Particular solutions in a convex quadrilateral

The vertices are A(0, 0), B(7, 0), C(6, 2) and D(0, 1), anticlockwise. Enclose the lowest eigenvalues of the continuum −∇² with hard walls.

Bounds are rounded outwards (lower ones down, upper ones up), and the relative error ε is rounded up.

In polar coordinates about a corner, with θ = 0 on the next side and continuous across the polygon, write [ν] = J_ν(1.95r) sin νθ. If ν is a multiple of 180°/angle, this vanishes on both adjacent sides. The sum u of the terms below solves −∇²u = 1.95²u exactly, and is fitted to be small on the walls. Every fit starts from an accurate finite-element estimate of the level.

corner | angle | terms | r, θ at (4.8, 0.8) | value there
A | 90° | 0.02[2] − 0.03[6] | 4.866, 9.5° | −0.001
B | 63.43° | 0.05[2.838] − 0.09[5.675] | 2.341, 43.5° | 0.027
C | 107.10° | 1.76[1.681] + 1.15[3.361] + 1.25[5.042] | 1.697, 35.5° | 0.972
D | 99.46° | 0.3[1.810] − 0.12[3.619] + 0.19[5.429] | 4.804, 87.6° | 0.003

side | u at its midpoint, corner by corner | proved bound on its size along the side
AB | 0.010 − 0.009 = 0.001 | 0.022
BC | 0.0023 − 0.0116 = −0.0093 | 0.011
CD | −0.0082 + 0.0100 = 0.0018 | 0.0067
DA | 0.0018 − 0.0069 = −0.0051 | 0.015

On the disc of radius 0.8 about (4.8, 0.8), the angular mean of u is 1.001 J₀(1.95r), whose square integrates to 1.001²π×0.8²(J₀² + J₁²), with J₀ = 0.478 and J₁ = 0.566 at the rim. So ‖u‖ ≥ 1.05. Then ε = (wall maximum)√area/‖u‖ ≤ 0.022√10/1.05 ≤ 0.067, and Moler–Payne puts a level between 1.95²/(1 ± ε), in [3.56, 4.08]. It is λ₁, since finite elements prove λ₂ ≥ 5.28. Longer sums, with the wavenumber refitted, give:

terms | relative error ε | lower | upper | time
16 | 0.028 | 3.70 | 3.92 | 0.2 s
24 | 0.0037 | 3.795 | 3.824 | 0.3 s
32 | 4.6×10⁻⁵ | 3.80908 | 3.80944 | 0.3 s
40 | 1.7×10⁻⁶ | 3.809249 | 3.809263 | 0.4 s
48 | 1.7×10⁻⁷ | 3.8092555 | 3.8092569 | 0.5 s

With one corner left out and all 32 terms placed at the others, ε is 0.0080 without C (ν = 1.681), 0.0012 without D (ν = 1.810), 0.00018 without B (ν = 2.838) and 8.9×10⁻⁵ without A (ν = 2).

Higher levels are enclosed in the same way, and numbered by finite-element bounds on their neighbours.

level | the one before ≤ | the next ≥ | ε, 48 terms | enclosure
2 | 3.81 | 6.83 | 2.5×10⁻⁶ | 5.339475 to 5.339503
3 | 5.34 | 8.53 | 7.7×10⁻⁶ | 6.92455 to 6.92467
4 | 6.93 | 10.5 | 0.00013 | 8.6823 to 8.6846